Glauber dynamics of a soft Widom–Rowlinson mixture on the diamond chain

Every site of the diamond chain (each hub site has 4 slanted bonds; each side site has 2 slanted bonds and 1 vertical bond) has a particle A or B, or none (0). A configuration's weight has a factor 0 per slanted bond that joins A to B, 1/4 per vertical bond that joins A to B, 1/3 per particle on hub sites and 2/3 per particle on side sites. At rate 1 each site is redrawn given the rest. Bound the generator's least nonzero decay rate Δ, for all large periodic systems whose length is a multiple of 6 cells.

All bounds and ranges are rounded outwards (lower limits down, upper ones up). The percentage width comes from the printed bounds.

Dobrushin's bound. A one-site difference between two coupled copies heals at rate 1. It spreads to a neighbour no faster than its influence, the total variation by which it changes that neighbour's law. So Δ ≥ 1 − Σ influence. Throughout, outside neighbours are treated as independent, even if shared or adjacent, which only adds cases. A site's law, as one neighbour (the partner) changes, with one row for each value of its odds, up to symmetry:
other neighbours | odds A:0:B without the partner | odds if the partner is A, 0, B | influence
hub site, slanted bond:
slanted AAB | 0:1:0 | 0:1:0, 0:1:0, 0:1:0 | 0
slanted 000 | 1:3:1 | 1:3:0, 1:3:1, 0:3:1 | 1/4
slanted AAA | 1:3:0 | 1:3:0, 1:3:0, 0:1:0 | 1/4
side site, slanted bond:
slanted 0, vertical 0 | 2:3:2 | 2:3:0, 2:3:2, 0:3:2 | 2/5
slanted 0, vertical A | 4:6:1 | 2:3:0, 4:6:1, 0:6:1 | 2/5
slanted A, vertical B | 1:6:0 | 1:6:0, 1:6:0, 0:1:0 | 1/7
slanted A, vertical A | 2:3:0 | 2:3:0, 2:3:0, 0:1:0 | 2/5
side site, vertical bond:
slanted AB | 0:1:0 | 0:1:0, 0:1:0, 0:1:0 | 0
slanted 00 | 2:3:2 | 4:6:1, 2:3:2, 1:6:4 | 3/11
slanted AA | 2:3:0 | 2:3:0, 2:3:0, 1:6:0 | 9/35
Here weighting hub and side sites 3:2 multiplies each term by the neighbour's weight over the site's, and 1 − max((8/3)·2/5, 3·1/4 + 1·3/11) is −1/15, so it fails.

Pairs. Minus the generator is a sum H of projectors hₓ = 1 − (conditional average over site x), which commute unless adjacent, so H² ≥ H + Σ{h,h′} over bonds. Also {h,h′} ≥ −c(th + h′/t) for any t > 0, with c the two sites' maximal correlation given the rest. The largest distinct values:
bond | their odds without each other | joint weights | c²
slanted | 1:3:0, 1:6:4 | [[1,6,0], [3,18,12], [0,0,0]] | 1/11
slanted | 1:3:0, 0:3:2 | [[0,1,0], [0,3,2], [0,0,0]] | 2²/(1·5·4·2) = 1/10
slanted | 1:3:1, 2:3:0 | [[2,3,0], [6,9,0], [0,3,0]] | 2/25
slanted | 1:3:1, 4:6:1 | [[4,6,0], [12,18,3], [0,6,1]] | 0.0809
vertical | 2:3:0, 2:3:2 | [[4,6,1], [6,9,6], [0,0,0]] | 27/539
vertical | 2:3:0, 0:3:2 | [[0,6,1], [0,9,6], [0,0,0]] | 27²/(7·15·15·7) = 81/1225
vertical | 2:3:2, 2:3:2 | [[4,6,1], [6,9,6], [1,6,4]] | 9/121
So c ≤ 0.3163 on slanted bonds and 3/11 on vertical bonds. Then weighting hub and side sites 6:5 multiplies each term by the neighbour's weight over the site's, and 1 − max((10/3)·0.3163, (12/5)·0.3163 + 1·3/11) is about −0.054, so it fails.

Clusters. A semidefinite program shares the products in H² among the bonds and the connected sets of k sites, so that each set's Σb{h,h′} + Σah is ≥ 0 for every boundary. Then Δ ≥ 1 − Σa, summed over the sets that contain a site, amid neighbours that do not exclude each other.
k | shapes | boundary cases | Δ ≥ (each a constant) | Δ ≥ (each a depends on the neighbours) | unknowns in the latter | seconds
2 | 2 | 37 | fails (≈ −0.041) | fails (≈ −0.0035) | 33 | 0.05
3 | 3 | 203 | 0.173 | 0.219 | 117 | 0.4
Without the positive products of non-neighbours, k = 3 gives 0.201.

Upper bound. Δ ≤ ⟨H²⟩/⟨H⟩ for any test function. Take Σεₓuₓ, with u = 1, 0, −1 on A, 0, B and ε of one sign, of size 2:1 on hub and side sites. With dₓ = hₓuₓ, the ratio is 1 + 2Σ_bonds Re(ε*ε′)⟨dd′⟩/Σ_sites |ε|²⟨d²⟩. Each average lies between its extremes over all boundary conditions of a surrounding patch:
patch | ⟨d²⟩ hub | ⟨d²⟩ side | ⟨dd′⟩ slanted | ⟨dd′⟩ vertical | Δ ≤
6 sites (0.03 s) | 0.143 to 0.177 | 0.367 to 0.431 | −0.0502 to −0.0356 | −0.106 to −0.072 | 0.546
10 sites (0.07 s) | 0.15 to 0.156 | 0.389 to 0.393 | −0.0398 to −0.0378 | −0.0856 to −0.084 | 0.452
12 sites (0.3 s) | 0.1525 to 0.1533 | 0.389 to 0.392 | −0.0394 to −0.039 | −0.0851 to −0.0842 | 0.433
Per cell, the last is 1 + (−16·0.039 − 2·0.0842)/(4·0.1533 + 2·0.392). So 0.219 ≤ Δ ≤ 0.433, a width of 49% of the upper bound.